Building the Kantorovich potential of three electrons on 10 sites of a square lattice

A finite lattice model has three electrons, at most one per site. The sites are A (1,0), B (2,0), C (3,0), D (0,1), E (1,1), F (2,1), G (0,2), H (1,2), J (2,2), K (3,2):

    A B C
  D E F
  G H J K

The Coulomb pair energy 60/r is rounded to w = 60, 42, 30, 27, 21, 20, 19, 17 at squared distances r² = 1, 2, 4, 5, 8, 9, 10, 13. The mean occupations are ρ = A 0.4, B 0.4, C 0.1, D 0.1, E 0.3, F 0.5, G 0.3, H 0.2, J 0.5, K 0.2. A plan is a mixture of configurations (lists of occupied sites) with these means, and V is the least mean repulsion of any plan. No quantum state with these occupations has less.

The pair energies are
   B  C  D  E  F  G  H  J  K
A 60 30 42 60 42 27 30 27 21
B    60 27 42 60 21 27 30 27
C       19 27 42 17 21 27 30
D          60 30 60 42 27 19
E             60 42 60 42 27
F                27 42 60 42
G                   60 30 20
H                      60 30
J                         60

Given any potential u on the sites, call a configuration's repulsion minus its sum of u its net energy. If c is the lowest of the 120 net energies, averaging gives V ≥ c + Σ u_i ρ_i. Start from the Hartree potential Σ_{j≠i} w_ij ρ_j, rounded: u = A 102, B 107, C 96, D 106, E 131, F 121, G 84, H 122, J 104, K 95. The lowest is CDH, with c = 82 − 96 − 106 − 122 = −242, so V ≥ −242 + 324.2 = 82.2.

If every lowest configuration has at most k electrons in a set S, but ρ(S) > k, raising u on S by δ gains δ(ρ(S) − k), until a fuller configuration ties. Each step scans many sets for an S with a large gain. It lists the configurations that are lowest, then one that ties with them soonest and its present net energy.
1. S = FGJ has ρ = 1.3 but gets none from CDH. CEJ has 1 there, at 96 − 96 − 131 − 104 = −235, so δ = 7. Now u = (102, 107, 96, 106, 131, 128, 91, 122, 111, 95), c = −242, V ≥ 91.3.
2. S = ABCFGJK has ρ = 2.4 but gets at most 2 from CDH, CEJ, DFH. CFG has 3 there, at 86 − 96 − 128 − 91 = −229, so δ = 13. Now u = (115, 120, 109, 106, 131, 141, 104, 122, 124, 108), c = −268, V ≥ 96.5.
3. S = ABEF has ρ = 1.6 but gets 1 from CEJ, CFG. AFG has 2 there, at 96 − 115 − 141 − 104 = −264, so δ = 4. Now u = (119, 124, 109, 106, 135, 145, 104, 122, 124, 108), c = −272, V ≥ 98.9.
4. S = FJK has ρ = 1.2 but gets 1 from AFG, AFH, CEJ, CFG. DFK has 2 there, at 91 − 106 − 145 − 108 = −268, so δ = 4. Now u = (119, 124, 109, 106, 135, 149, 104, 122, 128, 112), c = −276, V ≥ 99.7.
5. S = ABJK has ρ = 1.5 but gets at most 1 from AFG, AFH, CEJ, CFG, DFK, FGK. AFK has 2 there, at 105 − 119 − 149 − 112 = −275, so δ = 1. Now u = (120, 125, 109, 106, 135, 149, 104, 122, 129, 113), c = −277, V ≥ 100.2.
6. S = ABEFJ has ρ = 2.1 but gets at most 2 from AFG, AFH, AFK, BEK, BGJ, CEJ, DFK, FGK. BEJ has 3 there, at 114 − 125 − 135 − 129 = −275, so δ = 2. Now u = (122, 127, 109, 106, 137, 151, 104, 122, 131, 113), c = −281, V ≥ 100.4.
7. S = DEFGHJK has ρ = 2.1 but gets 2 from AFG, AFH, AFK, BEJ, BEK, BGJ, CEJ. DFK has 3 there, at 91 − 106 − 151 − 113 = −279, so δ = 2. Now u = (122, 127, 109, 108, 139, 153, 106, 124, 133, 115), c = −285, V ≥ 100.6.

The lowest configurations can now be mixed into ρ, and such a plan attains the bound:
probability | configuration | repulsion | sum of u
0.2 | AFH | 42 + 30 + 42 = 114 | 399
0.2 | BEJ | 42 + 30 + 42 = 114 | 399
0.2 | BGJ | 21 + 30 + 30 = 81 | 366
0.1 | AFG | 42 + 27 + 27 = 96 | 381
0.1 | AFK | 42 + 21 + 42 = 105 | 390
0.1 | CEJ | 27 + 27 + 42 = 96 | 381
0.1 | DFK | 30 + 19 + 42 = 91 | 376
Hence V = 0.2·114 + 0.2·114 + 0.2·81 + 0.1·96 + 0.1·105 + 0.1·96 + 0.1·91 = 100.6, which is 61.46 below the mean field, Σ_{i<j} w_ij ρ_i ρ_j = 162.06. Relative to that 61.46, the gap was 30% initially, 6.7% after step 2, 1.5% after step 4 and 0.33% after step 6.

An error in the potential leaves the bound valid, at this price:
change | a lowest configuration | change in c | change in Σ u_i ρ_i | loss
u_F + 5 | AFG | −5 | 2.5 | 2.5
u_F − 5 | BEJ | 0 | −2.5 | 2.5
u_A + 5 | AFG | −5 | 2 | 3
u_A − 5 | BEJ | 0 | −2 | 2
u_E + 5 | BEJ | −5 | 1.5 | 3.5
u_E − 5 | AFG | 0 | −1.5 | 1.5
u_H + 5 | AFH | −5 | 1 | 4
u_H − 5 | AFG | 0 | −1 | 1